Relaxation rate of a birth–death process with mate-limited reproduction

A count n = 0, 1, 2, … rises by one at rate b(n) = 3 + n²/(n + 2) (inflow + mate-limited reproduction) and falls by one at rate d(n) = 4n (decay). Bound the generator's gap Δ, with no cut-off on n.

Bounds are rounded outwards (lower ones down, upper ones up), and the constant B in Hardy's inequality is rounded up. Percentages come from the printed bounds.

For any observable f, the differences f(n+1) − f(n) decay under a tridiagonal matrix whose row n is −d(n), a(n) = b(n) + d(n+1), −b(n+1). Constants drop out, so its lowest level is Δ. A positive trial vector with successive ratios v(n) gives Chen's Barta-type bound Δ ≥ inf κ(n), κ = a(n) − d(n)/v(n−1) − b(n+1)v(n).
With v = 1, κ = (3n² + 15n + 22)/[(n + 2)(n + 3)], and runs 11/3, 10/3, 3.2, 47/15, 65/21, 43/14, …. Its infimum is the limit n → ∞, so Δ ≥ 3.
With v = 10/9, κ = (13n³ + 190n² + 683n + 890)/[45(n + 2)(n + 3)], and runs 89/27, 148/45, 52/15, 100/27, 3.97, 89/21, …. Its least value is at n = 1, so Δ ≥ 148/45.

From π(n+1)/π(n) = b(n)/d(n+1), the equilibrium π runs 0.4525, 0.3394, 0.1414, 0.0471, 0.0141, 0.0040, …, with median 1. Hardy's inequality gives Δ ≥ 1/(4B), where B is the largest product of a tail's probability and the resistance Σ1/(πb) between it and the median. From the unrounded π, the largest on each side are 1/b(0) = 1/3 for n = 0 and 0.208 × 0.884 for n ≥ 2. So Δ ≥ 1/(4 × 0.334) ≥ 0.748.

To force κ ≥ x, take p(n) = b(n+1)v(n) from the pivots p(n) = a(n) − x − b(n)d(n)/p(n−1):
n | b | d | a | p at x = 3.4, rounded down | at 3.42, up
0 | 3 | 0 | 7 | 3.6 | 3.58
1 | 10/3 | 4 | 34/3 | 4.22 | 4.19
2 | 4 | 8 | 16 | 5.01 | 4.95
3 | 4.8 | 12 | 20.8 | 5.9 | 5.75
4 | 17/3 | 16 | 77/3 | 6.89 | 6.48
5 | 46/7 | 20 | 214/7 | 8.09 | 6.87
6 | 7.5 | 24 | 35.5 | 9.85 | 5.88
7 | 76/9 | 28 | 364/9 | 13 | −3.18
8 | 9.4 | 32 | 45.4 | – | –
As p(7) ≥ (4/3)b(8), continue with v = 4/3. Then κ(8 + j) − 3.4 ≥ (10j³ + 274j² + 2424j + 6900)/[15(j + 10)(j + 11)] ≥ 0, so Δ ≥ 3.4. The pivot −3.18 shows that a finite block has a level at or below 3.42, so Δ ≤ 3.42.

The same two tests, with x optimized:
pivots kept | tail v | Δ ≥ | Δ ≤ | width over the best upper bound | seconds
2 | 21/20 | 3.340 | 4.93 | 47% | 0.09
4 | 21/20 | 3.4007 | 3.71 | 9.1% | 0.08
6 | 21/20 | 3.4075 | 3.459 | 1.5% | 0.08
7 | 21/20 | 3.40894 | 3.429 | 0.59% | 0.09
9 | 51/50 | 3.40984 | 3.4122 | 0.069% | 0.09
11 | 51/50 | 3.40985 | 3.41010 | 0.0073% | 0.09
13 | 51/50 | 3.40986 | 3.40989 | <0.001% | 0.1

So 3.40986 ≤ Δ ≤ 3.40989, a width of under 0.001% of the upper bound. Hardy reaches 22% of that bound, and v = 10/9 reaches 96%. The test function n has ⟨b⟩/Var n ≈ 3.40/0.995, about 1.00 times that bound (uncertified).